Temple's inequality by Wick ordering in three dimensions

A particle in three dimensions has H = −∇² + V with V = x⁴ + x²z²/4 + 2y⁴ + 4x² − xy/10 + z² (ħ²/2m = 1). E₀ is its lowest energy. Enclose E₀ from the mean and variance of H in a Gaussian.

Bounds are rounded outwards (lower ones down, upper ones up), and energy variances are rounded up. Gaps and percentages come from the rounded numbers as printed.

The ground state is unchanged by every reversal of coordinates that keeps V; let E₁ be the next such level. With V₀ = 4x² + y² + z²,
  V − V₀ = (x² − y²/2)² + (7/4)(y² − 2/7)² + (xy − 1/20)² + x²z²/4 − 407/2800
V₀'s first such excited state is the one that grows as y² times its Gaussian, at 2 + 1 + 1 + 2 + 2 = 8, so E₁ ≥ 8 − 407/2800 > 39/5 = ρ. If E₁ ≥ ρ, then (H − E₀)(H − ρ) ≥ 0, so a state of mean energy η < ρ and variance σ² gives Temple's bounds η − σ²/(ρ − η) ≤ E₀ ≤ η.

If a Gaussian φ² gives x the variance α, the Wick powers :x²: = x² − α, :x³: = x³ − 3αx and :x⁴: = x⁴ − 6αx² + 3α² are orthogonal, with ⟨(:xⁿ:)²⟩ = n!αⁿ. Mixed powers are their products. In them, the constant term of Hφ/φ is η and the rest gives σ².

Take φ = e^(−x² − y² − z²/2), with variances (1/4, 1/4, 1/2). Then
  Hφ/φ = x⁴ + x²z²/4 + 2y⁴ − xy/10 − 4y² + 5
    = :x⁴: + (1/4):x²z²: + 2:y⁴: + (13/8):x²: − (1/10):xy: − :y²: + (1/16):z²: + 147/32
  σ² = (3/32) + (1/4)²(1/16) + 2²(3/32) + (13/8)²(1/8) + (1/10)²(1/16) + (1/8) + (1/16)²(1/2) ≤ 0.931
with 40% of that from :y⁴:. So η = 147/32 and E₀ ≥ 147/32 − 0.931/(39/5 − 147/32) = 92953/21600 > 4.303.

Take φ = e^(−5x²/4 − y² − z²/2), with variances (1/5, 1/4, 1/2). Then
  Hφ/φ = x⁴ + x²z²/4 + 2y⁴ − 9x²/4 − xy/10 − 4y² + 11/2
    = :x⁴: + (1/4):x²z²: + 2:y⁴: − (37/40):x²: − (1/10):xy: − :y²: + (1/20):z²: + 457/100
  σ² = (24/625) + (1/4)²(1/25) + 2²(3/32) + (37/40)²(2/25) + (1/10)²(1/20) + (1/8) + (1/20)²(1/2) ≤ 0.612
with 61% of that from :y⁴:. So η = 457/100 and E₀ ≥ 457/100 − 0.612/(39/5 − 457/100) = 8323/1900 > 4.380.

So 4.380 ≤ E₀ ≤ 4.570, a gap of 4.2% of the zero-point energy. Numerically (uncertified) E₀ ≈ 4.5213. On the same scale the lower bounds 4.303 and 4.380 miss it by 4.8% and 3.1%, and the upper bounds 4.594 and 4.570 by 1.6% and 1.1%.